A moment bootstrap for the extended Hubbard model on the lonsdaleite lattice at n = 1

Spin-½ electrons move on an infinite three-dimensional lattice with sites A, B, C and D in each cell. Each cell's bonds, with the far end's cell offset in brackets, are of two types:
  α: A–B, C–D
  β: B–C, C–B(1,0,0), C–B(0,1,0), D–A(0,0,1), D–A(1,0,1), D–A(0,1,1)
Each site has four bonds.

  H = Σ_bonds [−t T_ij + V q_i q_j] + Σ_sites (U/2) q_i²,

with T_ij = Σ_σ (c†_iσ c_jσ + h.c.) and q_i = n_i − 1. Here t = 1, V = 2 and U = 12. There is n = 1 electron per site, and e is the ground-state energy per site. Which families of operators raise the lower bound on e most?

Bounds on e are rounded outwards (lower ones down, upper ones up). Gaps and percentages come from the rounded bounds.

For any operators O_a, the matrix ⟨O_a† O_b⟩ is positive semidefinite. The expectation values (moments) of a ground state averaged over the symmetries of H, particle–hole included, obey this. So the least energy of all symmetric moments that do, and that have the given density, is a lower bound, which a sum of squares certifies. Sites are named by position, so B100 is site B of cell (1,0,0). The equation of motion
  [c↑(A111), H] = −[c↑(D010) + c↑(D100) + c↑(D110) + c↑(B111)] + 12(n↓(A111) − ½) c↑(A111) + 2 [q(D010) + q(D100) + q(D110) + q(B111)] c↑(A111)
suggests which O to try.

Positive density matrices on single bonds, kept throughout, give e ≥ −3.1232. At that optimum the amplitudes g = ⟨c†_i↑ c_j↑⟩ around a site have Σg² = 4 × 0.485² ≈ 0.941, above Pauli's limit ⟨n↑⟩(1 − ⟨n↑⟩) = 0.500 × 0.500 ≈ 0.250. Operators are taken from windows: those of radius 0 to 2, counted in bonds, around the sites B000 C000 B010 B100 hold 4, 14 and 39 sites. Taking as O every c_i and c†_i in the largest window gives −1.7436. That optimum has Σg² = 4 × 0.2323² ≈ 0.216. The site is empty, spin up, spin down or doubly occupied with probabilities 0.0286, 0.4714, 0.4714 and 0.0286, for which Cauchy–Schwarz allows 0.4714(√0.0286 + √0.0286)² ≈ 0.054, so no state has these moments. Adding b_iσ = (2n_i,−σ − 1)c_iσ gives −1.1332. With windows of radius 0, 1 and 2 this bound is −1.9094, −1.1881 and −1.1332.

Upper bounds come from trial states. Uncorrelated sites, filled at random so as to minimize just the on-site terms, have energy 0. A Hartree–Fock state (local spins up to 0.46, hardly any net spin) gives e ≤ −0.3852. Separate rods holding 3/4 of the bonds, in matrix-product states of bond dimension 50, give e ≤ −0.3303. A gap is the distance from a lower bound to −0.3852, relative to the energy 0.3852 gained over the uncorrelated sites.

Each round now tries every remaining family and keeps the best. One-site operators fill the window of radius 2, and the others that of radius 1, which has 13 bonds. Here a pair i, j is a bond; a triple i, j, k is any three connected sites; l is two bonds from i; S is the spin. Adjoints and all spin components are included. The 4-site ρ is the density matrix of the sites B000 C000 D000 A001. A ground state also has ⟨[H, O]⟩ = 0, which is tried for number-conserving O of low degree whose equation needs no new moments. Trials above a size limit were skipped. Each entry is the rise of the rounded lower bound, in percent of the distance 0.7480 from −1.1332 to the upper bound, and 0 stands for anything under 0.05.
family | new moments at first | round 1 | round 2 | round 3 | round 4 | round 5
{n_i, n_i², S_i, c†_i c_j} | 184 | 40.1 | 1.0 | 2.7 | 2.5 | kept
{c_i c_i, c_i c_j} | 58 | 0 | 0 | 0 | 0 | 0
q_i c_j | 93 | 61.1 | kept | kept | kept | kept
S_i c_j | 110 | 31.9 | 10.1 | kept | kept | kept
c†_i c_j c_j | 92 | 2.5 | 6.7 | 2.8 | kept | kept
S_i S_j | 34 | 0 | 0 | 0 | 0 | 0.2
q_i q_j | 14 | 0 | 0 | 0 | 0 | 0
c†_i c_j c_k | 728 | 4.8 | 8.4 | not tried | not tried | not tried
c_i c_j c_k | 82 | 0 | 0 | 0.5 | 0.4 | 0.5
c†_i c_l | 224 | 0 | 0 | 0.4 | 0.4 | 0.8
c_i c_l | 124 | 0 | 0 | 0.2 | 0.2 | 0.3
S_i c_l | 294 | 0.9 | 1.4 | 2.4 | 2.1 | 2.6
4-site ρ | 264 | 17.9 | 0.1 | 0.6 | 0.6 | 0.4
⟨[H, O]⟩ = 0 | 0 | no equations | 0.1 | 0 | 0 | 0
Once q_i c_j is in, the gain from c†_i c_j c_j grows from 2.5% to 6.7%. Most of what {n_i, n_i², S_i, c†_i c_j} offered in round 1 is also supplied by q_i c_j. Most of what S_i c_j offered in round 1 is also supplied by q_i c_j.

In the ladder each row adds to those above it. The last columns are some uncertified means at one optimum. Sums and limits use their unrounded values.
added | moments | largest matrix | seconds for this solve alone | lower bound | gap | q_i² | T_ij on α | q_i q_j on α | T_ij on β | q_i q_j on β | Σg² | its Cauchy–Schwarz limit
bonds only | 13 | 4 | <0.1 | −3.1232 | 711% | 0.379 | 1.940 | −0.379 | 1.940 | −0.379 | 0.941 | 0.235
c_i | 31 | 39 | <0.1 | −1.7436 | 353% | 0.057 | 0.929 | −0.057 | 0.929 | −0.057 | 0.216 | 0.054
b_i | 78 | 78 | <0.1 | −1.1332 | 194% | 0.248 | 0.835 | −0.248 | 0.807 | −0.248 | 0.166 | 0.186
q_i c_j | 171 | 104 | 0.1 | −0.6760 | 75% | 0.118 | 0.603 | −0.059 | 0.565 | −0.059 | 0.083 | 0.104
S_i c_j | 307 | 130 | 0.5 | −0.6001 | 56% | 0.122 | 0.585 | −0.055 | 0.554 | −0.052 | 0.079 | 0.107
c†_i c_j c_j | 452 | 156 | 0.9 | −0.5788 | 50% | 0.119 | 0.573 | −0.054 | 0.534 | −0.049 | 0.074 | 0.105
{n_i, n_i², S_i, c†_i c_j} | 626 | 156 | 1 | −0.5603 | 45% | 0.108 | 0.554 | −0.037 | 0.528 | −0.034 | 0.071 | 0.096
S_i c_l | 1150 | 216 | 5 | −0.5411 | 40% | 0.107 | 0.546 | −0.036 | 0.516 | −0.033 | 0.069 | 0.096
A spin with four neighbours has Σ_j S_i·S_j ≥ −1.5. In the row 'q_i c_j', a site holds a spin with probability 0.882, which allows −1.323, yet the sum is −1.636. The later rows respect this to 0.01.

From the bound −0.5411 after round 5, leaving out c_i costs 0.1815; b_i costs 0.1255; q_i c_j costs 0.0849; S_i c_j costs 0.0753; {n_i, n_i², S_i, c†_i c_j} costs 0.0217; S_i c_l costs 0.0192; c†_i c_j c_j costs 0.0170.

The gap 0.1559 of the best bound splits among the terms of H by the difference of their uncertified means:
term | coefficient per site | mean in the bound | in the best trial state | part of the gap
q_i² | 6 | 0.1070 | 0.0720 | −0.210
T_ij on α bonds | −0.5 | 0.5464 | 0.3745 | 0.086
q_i q_j on α bonds | 1 | −0.0360 | −0.0175 | 0.019
T_ij on β bonds | −1.5 | 0.5157 | 0.3736 | 0.213
q_i q_j on β bonds | 3 | −0.0334 | −0.0175 | 0.048

Result: −0.5411 ≤ e ≤ −0.3852, a gap of 40%.